Two bosons in a tilted box with a barrier, in one dimension

Two bosons (ħ = m = 1) move in the continuum between hard walls at x = ±3, in the potential v(x) = 0.1x + 0.5χ[−0.5, 0.5], where χ is 1 on its interval and 0 elsewhere. They have the softened dipolar repulsion w(r) = 1/(r² + 0.5625)^(3/2). E is the lowest level, and E′ the second level.

Bounds, including those on w, one-particle levels and Onsager's cost, are rounded outwards (lower ones down, upper ones up). Tabulated gaps come from the printed numbers.

The lowest one-particle levels are:
orbital | free wavenumber | energy to first order in v | certified at least
1 | (1/6)π | 0.137 + 0.163 | 0.228
2 | (1/3)π | 0.548 + 0.014 | 0.594
3 | (1/2)π | 1.234 + 0.136 | 1.376
4 | (2/3)π | 2.193 + 0.049 | 2.246
Dropping w gives E ≥ 2 × 0.228 = 0.456, and w ≥ w(6) ≥ 0.004 raises that to 0.460.

Onsager: w is positive definite, so the two particles with countercharges 0.6 and 0.4 at −1.5 and 1.25 have energy ≥ 0, self-terms included. In place of their repulsion, v gains 0.6w(|x + 1.5|) + 0.4w(|x − 1.25|), at a cost of ½(2 + 0.6² + 0.4²)w(0) + 0.24w(2.75) ≤ 2.998. The new levels give E ≥ 2 × 0.905 − 2.998 = −1.188, worse than dropping w.

A preliminary trial state gives E ≤ 0.89. Bazley's inequality w ≥ P[P(w + c)⁻¹P]⁻¹P − c holds for any projection P and shift c > 0. If P keeps the orbital products with energy under the cutoff 0.89 + c, all others stay at or above 0.89, and a finite matrix gives the bound. For the orbitals (1,1) alone, ⟨w⟩ ≈ 0.871 would become 1/0.6297 − 1 ≈ 0.588 at c = 1. The cutoff 1.89 keeps (1,1), (1,2), (1,3) and (2,2), where 1/(w + 1) ≈ [[0.630, −0.109, −0.050, −0.119], [−0.109, 0.668, 0.112, 0.105], [−0.050, 0.112, 0.636, 0.095], [−0.119, 0.105, 0.095, 0.671]]. From unrounded entries and orbital energies, H becomes [[1.1370, 0.2246, 0.0532, 0.2557], [0.2246, 1.4258, −0.2393, −0.1758], [0.0532, −0.2393, 2.2510, −0.1855], [0.2557, −0.1758, −0.1855, 1.7775]], which gives 0.869. The final trial state's main configurations in the first eight orbitals have these uncertified weights.
orbitals | energy | in that matrix's lowest state | in the final trial state
(1,1) | 2 × 0.228 = 0.456 | 0.6078 | 0.5659
(1,2) | 0.228 + 0.594 = 0.822 | 0.2445 | 0.2591
(2,2) | 2 × 0.594 = 1.188 | 0.1213 | 0.1363
(1,3) | 0.228 + 1.376 = 1.604 | 0.0264 | 0.0319
(3,3) | 2 × 1.376 = 2.752 | left out | 0.0029
(2,3) | 0.594 + 1.376 = 1.970 | left out | 0.0021
(2,4) | 0.594 + 2.246 = 2.840 | left out | 0.0008
all others | – | under 0.0005 | 0.0010

Rayleigh–Ritz gives upper bounds, and gaps are relative to w's effect, 0.424.
c | cutoff | states | lower | upper | gap | time
1 | 1.89 | 4 | 0.869 | 0.896 | 6.4% | 40 ms
3 | 3.89 | 10 | 0.8791 | 0.8825 | 0.80% | 50 ms
10 | 10.89 | 29 | 0.88021 | 0.88032 | 0.026% | 50 ms
30 | 30.89 | 85 | 0.8802483 | 0.8802540 | 0.0013% | 70 ms
So 0.8802483 ≤ E ≤ 0.8802540. Even without w, the enclosures of the orbital energies would leave a gap of 5.2×10⁻⁶. The trial state has ⟨w⟩ ≈ 0.176 and largest natural occupations 1.535, 0.453, 0.011, under 0.001.

The same method encloses the other states.
state | bound without w | main orbitals and weight | lower | upper | minus E
second level | 0.822 | (1,2), 53% | 1.536964 | 1.536980 | [0.6567100, 0.6567317]
third level | 1.188 | (2,2), 66% | 1.880686 | 1.880705 | [1.0004320, 1.0004567]

Other repulsions give:
w | E | E′ − E
0.1/(r² + 0.5625)^(3/2) | [0.53915, 0.53916] | [0.36123, 0.36125]
0.25/(r² + 0.5625)^(3/2) | [0.63964, 0.63966] | [0.37422, 0.37426]
0.5/(r² + 0.5625)^(3/2) | [0.75549, 0.75551] | [0.44751, 0.44755]
1.5/(r² + 0.5625)^(3/2) | [0.95170, 0.95171] | [0.81605, 0.81608]